A ground-state bootstrap for the chain with the chiral three-spin term XXZ in a field

Each site n ∈ ℤ has a spin ½, with Pauli matrices Xₙ, Yₙ, Zₙ, and

H = Σₙ [XₙXₙ₊₁Zₙ₊₂ − 0.25 Zₙ].

Without a trial state, bound ⟨XₙXₙ₊₁Zₙ₊₂⟩ and the energy per site, e, in every translation-invariant ground state.

Bounds are rounded outwards (lower ones down, upper ones up). Widths and percentages come from the printed bounds.

A ground state is stationary and no local operator A can lower its energy, so ⟨[H, A]⟩ = 0 and ⟨A†[H, A]⟩ ≥ 0. Here

[H, Xₙ] = 2i(−0.25Yₙ + Xₙ₋₂Xₙ₋₁Yₙ),
[H, Yₙ] = 2i(0.25Xₙ − Xₙ₋₂Xₙ₋₁Xₙ + Xₙ₋₁ZₙZₙ₊₁ + ZₙXₙ₊₁Zₙ₊₂),
[H, Zₙ] = 2i(−Xₙ₋₁YₙZₙ₊₁ − YₙXₙ₊₁Zₙ₊₂).

A semidefinite program over locally translation-invariant density matrices on four spins gives only ⟨XₙXₙ₊₁Zₙ₊₂⟩ ≤ 0.708. Each line adds one equation, or the real part of one inequality, rescaled and with its strings translated to the origin. It was picked for its gain and brevity, from up to 12 violated ones tried at that step. Its value at the previous optimum and the program's new bound follow.
- A = X₁ + 3iY₁: ⟨5Z₁ + 12X₁X₂ − 56X₁X₂Z₃⟩ ≥ 3 (was −39.60), and now ⟨XₙXₙ₊₁Zₙ₊₂⟩ ≤ 0.171.
- A = 2Z₁ + iY₁X₂ + 2Z₁Z₂: ⟨7Z₁ + 17X₁X₂ − Y₁Y₂ + 4Z₁Z₂ + 4X₁X₃ + 36X₁X₂Z₃ + 4X₁X₂Y₃Y₄ − 4X₁Z₂X₃Z₄⟩ ≤ 0 (was 27.88), and now ⟨XₙXₙ₊₁Zₙ₊₂⟩ ≤ 0.014.
- A = Y₁X₂ + iZ₁Z₂: ⟨2Z₁ + X₁X₂ − Y₁Y₂ + 4Z₁Z₂ + 4X₁X₃ − 16X₁X₂Z₃ + 4X₁X₂Y₃Y₄ − 4X₁Z₂X₃Z₄⟩ ≥ 0 (was −5.48), and now ⟨XₙXₙ₊₁Zₙ₊₂⟩ ≤ −0.023.
- A = 2Z₁ + 2iY₁X₂ − Z₁Z₂: ⟨12Z₁ − 9X₁X₂ + Y₁Y₂ − 4Z₁Z₂ − 4X₁X₃ + 36X₁X₂Z₃ − 4X₁X₂Y₃Y₄ + 4X₁Z₂X₃Z₄⟩ ≤ 0 (was 8.90), and now ⟨XₙXₙ₊₁Zₙ₊₂⟩ ≤ −0.030.

Starting afresh from e ≤ 0.751:
- A = X₁X₂ + iX₁Y₂ + iY₁X₂: ⟨5Z₁ + 8X₁X₂ − 2Z₁Z₂ − 16X₁X₂Z₃ + 4Y₁Y₂Z₃ − 4X₁X₂Z₄ + 4X₁X₂Z₃Z₄⟩ ≥ 2 (was −21.45), and now e ≤ 0.384.
- A = Y₁ − iX₁Z₂: ⟨3X₁X₂Z₃ + Y₁Y₂Z₃ − X₁X₂Z₄⟩ ≤ 0 (was 2.30), and now e ≤ 0.163.
- A = Y₁ + Y₁Z₂ − iZ₁X₂: ⟨5Z₁ + 9X₁X₂ + Y₁Y₂ + 2Z₁Z₂ + 4X₁X₃ + 28X₁X₂Z₃ − 4X₁X₂Y₃Y₄ + 8X₁X₂Z₃Z₄ − 4X₁Z₂X₃Z₄⟩ ≤ 0 (was 18.31), and now e ≤ 0.072.
The short conditions tried left ⟨XₙXₙ₊₁Zₙ₊₂⟩ ≥ −0.708 almost or wholly unchanged.

The state may be averaged over complex conjugation and over the Pauli strings that commute with H, which settles many equations. With the remaining ones that fit the window (for single strings A within it), and the inequalities of all A on k adjacent spins, the bounds are as follows. Widths are those of e, relative to the estimate |e| ≈ 0.62439 from the trial state below.

spins | k | equations | ⟨XₙXₙ₊₁Zₙ₊₂⟩ | e | width / |e| | time
3 | 1 | 0 | −1 to 0.001 | −1.018 to 0.001 | 163% | 0.07 s
4 | 2 | 4 | −0.708 to −0.172 | −0.751 to −0.249 | 80% | 0.08 s
5 | 3 | 18 | −0.562 to −0.414 | −0.642 to −0.515 | 20% | 0.4 s
6 | 3 | 77 | −0.559 to −0.418 | −0.642 to −0.516 | 20% | 6 s

A matrix-product state of bond dimension 32 has ⟨XₙXₙ₊₁Zₙ₊₂⟩ = −0.4690 and proves e ≤ −0.62439. On six spins:

conditions | ⟨XₙXₙ₊₁Zₙ₊₂⟩
equations only | −0.567 to 0.567
equations, k = 1 | −0.567 to 0.001
equations, k = 2 | −0.567 to −0.173
equations, k = 3 | −0.559 to −0.418
e ≤ −0.62439 only | −0.562 to −0.450
equations, k = 3, e ≤ −0.62439 | −0.541 to −0.466

The interval from commutators, of width 0.141, is 1.3 times wider than the one from the trial energy, of width 0.112. On six spins positivity alone gives e ≥ −0.642, and commutators add nothing to these digits. Without a trial state, the best bounds are −0.559 ≤ ⟨XₙXₙ₊₁Zₙ₊₂⟩ ≤ −0.418 and −0.642 ≤ e ≤ −0.516. They come from the first table's row for six spins. The programs' certificates are not printed.